Proving Temple's hypothesis for ¹Σ⁺ and ³Σ⁺ in LiH₂³⁺ (line with spacings R and 2R, R = 1.25 bohr)

Two electrons move in the continuum around fixed nuclei: H(1), H(2) and Li lie on a line in that order, with spacings R and 2R, where R = 1.25. In atomic units Ĥ = h₁ + h₂ + 1/r₁₂, with h = −∇²/2 − 1/r_H(1) − 1/r_H(2) − 3/r_Li. Energies omit the nuclear repulsion, 1/1.25 + 3/2.5 + 3/3.75 = 2.8. The point group is C∞v, of whose rotations about the z axis only multiples of 45° are used to sort the states. In each of the sectors ¹Σ⁺ (totally symmetric) and ³Σ⁺, the levels are E₀ ≤ E₁ ≤ …, with each multiplet counted once. How much repulsion must a bound on E₁ keep for Temple's inequality to bound E₀?

Bounds are rounded outwards (lower ones and ρ down, upper ones up). Gaps and widths come from the printed numbers, and the gaps are rounded up.

For a normalized ψ of K symmetrized correlated Gaussians, λ = ⟨Ĥ⟩ is an upper bound and r = (Ĥ − λ)ψ is the residual. If λ < ρ ≤ E₁, then (Ĥ − E₀)(Ĥ − ρ) ≥ 0, which gives Temple's E₀ ≥ λ − ‖r‖²/(ρ − λ). Even with half its kinetic energy, h is certified to stay above −10.9. So with T the electrons' kinetic energy and any s > 0, Ĥ + c ≥ (T + s)/2 for c = 21.8 + s/2. Dividing the product by Ĥ + c discounts the residual's short wavelengths, and gives the weighted bound E₀ ≥ λ − μ(ρ + c)/(ρ − λ) for a certified μ ≥ 2⟨r|(T + s)⁻¹|r⟩. Both norms are rounded up far enough to cover the rounding of λ.

The states of h below −0.81 are counted by the eigenvalues above 1 of its Birman–Schwinger kernel. Expanding that in 1518 Sturmians, with a bound on the rest, shows that eigenvalue number 19 is at most 0.958, so there are only 18: 8×σ + 4×π + δ. Gaussian orbitals |i⟩ approximate those, and 5×σ + 2×π more, marked °, allow for correlation. Bounds on their residuals prove h ≥ Σ eᵢ|i⟩⟨i| − 0.81(1 − P), where P projects on all 27. These are the main ones used below, with their radius about the centre of charge, their mean inverse distance from each kind of centre (which shows where they sit) and their e:

orbital | √⟨r²⟩ | ⟨1/r_H(1)⟩ | ⟨1/r_H(2)⟩ | ⟨1/r_Li⟩ | e
1σ | 1.36 | 0.27 | 0.40 | 3.00 | −5.169
2σ | 1.76 | 0.79 | 1.18 | 0.46 | −2.426
3σ | 2.07 | 0.78 | 0.65 | 0.63 | −1.829
4σ | 2.7 | 0.22 | 0.29 | 0.78 | −1.622
5σ | 3.0 | 0.57 | 0.69 | 0.40 | −1.237
6σ | 3.1 | 0.48 | 0.42 | 0.43 | −1.037
10σ° | 2.8 | 0.58 | 0.50 | 0.81 | −0.361
13σ° | 1.9 | 0.85 | 0.57 | 2.05 | 0.374

Without repulsion a configuration has its bare energy, the sum of its e. A state with an electron outside P is only known to lie above −5.169 − 0.81 = −5.979, a ceiling on every bound from these orbitals. Bazley's projection restores part of the repulsion: by Cauchy–Schwarz, 1/r₁₂ is at least the operator that is (Q r₁₂ Q)⁻¹ on a set Q of configurations and 0 elsewhere, so that replacement lowers every level. A bound is set either by an eigenvalue of the matrix inside Q or by something left outside. Q starts from the lowest two configurations. Each later step adds the lowest one outside if that holds the bound down, and otherwise the one that gains most at that step. The first few give a certificate: with their bare energies D on a diagonal and a rounded matrix M ≥ Q r₁₂ Q, completing squares in D + M⁻¹ − x leaves as many negative ones as there are eigenvalues below x. That is done with the exact M⁻¹ and shown rounded, without terms under 0.0005, and rounding M and x can leave it a little below the table's row for the same configurations. The conclusions use each table's last row, and not these short certificates. Each table also shows how far below λ the two bounds on E₀ fall with that ρ, rounded up.

¹Σ⁺ has 13·14/2 (σ⊗σ) + 6·7/2 (π⊗π) + 1·2/2 (δ⊗δ) = 113 configurations. With K = 128 (13 s), λ = −8.6194761, ‖r‖² = 0.411, s = 5, c = 24.3 and μ = 1.31×10⁻⁶.

added to Q | its bare energy | ρ set by | ρ | ρ − λ | Temple gap | weighted gap
nothing |  | 1σ 2σ | −7.595 | 1.0244761 | 0.402 | 0.0000214
(1σ)² | −5.169 − 5.169 = −10.338 | 1σ 2σ | −7.595 | 1.0244761 | 0.402 | 0.0000214
1σ 2σ | −5.169 − 2.426 = −7.595 | Q's matrix | −7.215 | 1.4044761 | 0.293 | 0.0000160
1σ 3σ | −5.169 − 1.829 = −6.998 | Q's matrix | −7.202 | 1.4174761 | 0.290 | 0.0000159
1σ 6σ | −5.169 − 1.037 = −6.206 | Q's matrix | −7.201 | 1.4184761 | 0.290 | 0.0000158
1σ 10σ° | −5.169 − 0.361 = −5.530 | Q's matrix | −7.200 | 1.4194761 | 0.290 | 0.0000158
1σ 13σ° | −5.169 + 0.374 = −4.795 | Q's matrix | −7.198 | 1.4214761 | 0.290 | 0.0000158
all 113 |  | Q's matrix | −7.190 | 1.4294761 | 0.288 | 0.0000157

Dropping the repulsion already gives ρ > λ. For the first three, with x = −7.203:

rows of M | rows of M⁻¹, to four decimals | diagonal of D + M⁻¹ − x
0.731  −0.085  −0.113 | 1.3889  0.0684  0.0836 | −1.7461
−0.085  2.643  −0.750 | 0.0684  0.4171  0.1287 | 0.0251
−0.113  −0.750  2.491 | 0.0836  0.1287  0.4440 | 0.6490

The quadratic form is about −1.746(v₁ − 0.039v₂ − 0.048v₃)² + 0.653(v₃ + 0.202v₂)² + 0.0011v₂². Outside Q nothing is below 1σ 4σ at −6.791, so E₁ ≥ −7.203, against the table's −7.202.

³Σ⁺ has 13·12/2 (σ⊗σ) + 6·5/2 (π⊗π) = 93 configurations. With K = 256 (42 s), λ = −7.1956897, ‖r‖² = 0.274, s = 5, c = 24.3 and μ = 2.31×10⁻⁶.

added to Q | its bare energy | ρ set by | ρ | ρ − λ | Temple gap | weighted gap
nothing |  | 1σ 3σ | −6.998 | 0.1976897 | 1.39 | 0.0002022
1σ 2σ | −5.169 − 2.426 = −7.595 | 1σ 3σ | −6.998 | 0.1976897 | 1.39 | 0.0002022
1σ 3σ | −5.169 − 1.829 = −6.998 | 1σ 4σ | −6.791 | 0.4046897 | 0.678 | 0.0001000
1σ 4σ | −5.169 − 1.622 = −6.791 | Q's matrix | −6.554 | 0.6416897 | 0.427 | 0.0000639
1σ 6σ | −5.169 − 1.037 = −6.206 | Q's matrix | −6.542 | 0.6536897 | 0.420 | 0.0000628
1σ 5σ | −5.169 − 1.237 = −6.406 | Q's matrix | −6.536 | 0.6596897 | 0.416 | 0.0000623
1σ 10σ° | −5.169 − 0.361 = −5.530 | Q's matrix | −6.531 | 0.6646897 | 0.413 | 0.0000618
all 93 |  | Q's matrix | −6.512 | 0.6836897 | 0.401 | 0.0000602

Dropping the repulsion already gives ρ > λ. For the first three, with x = −6.554:

rows of M | rows of M⁻¹, to four decimals | diagonal of D + M⁻¹ − x
2.662  −0.718  −0.063 | 0.4073  0.1155  0.0191 | −0.6337
−0.718  2.546  −0.092 | 0.1155  0.4262  0.0244 | −0.0178
−0.063  −0.092  1.902 | 0.0191  0.0244  0.5276 | 0.2906

The quadratic form is about −0.634(v₁ − 0.182v₂ − 0.030v₃)² + 0.291(v₃ + 0.096v₂)² + 0.0006v₂². Outside Q nothing is below 1σ 5σ at −6.406, so E₁ ≥ −6.554.

Below, E₀ is enclosed by λ and the smallest gap. Separate Ritz calculations bound E₁ from above. The width of E₀'s enclosure is given relative to the ionization energy (the ion's ground energy, from a separate trial function, less this level's upper bound: −5.168 + 8.619 = 3.451 for ¹Σ⁺, −5.168 + 7.195 = 2.027 for ³Σ⁺).

sector | leading configurations of E₀ → E₁ (uncertified) | E₀ | width | E₁ | E₁ − E₀
¹Σ⁺ | (1σ)² (96%) → 1σ 2σ (94%) | [−8.6194918, −8.6194761] | 0.00045% | [−7.19, −7.184] | [1.429, 1.436]
³Σ⁺ | 1σ 2σ (96%) → 1σ 3σ (87%) | [−7.1957499, −7.1956897] | 0.0030% | [−6.512, −6.503] | [0.683, 0.693]

The second Ritz value of ψ's Gaussians, −7.162 in ¹Σ⁺, is above E₁ and would be a false ρ. The lowest triplet is ³Σ⁺, as the same methods give ³Π ≥ −6.359 and at least −5.979 in every other sector.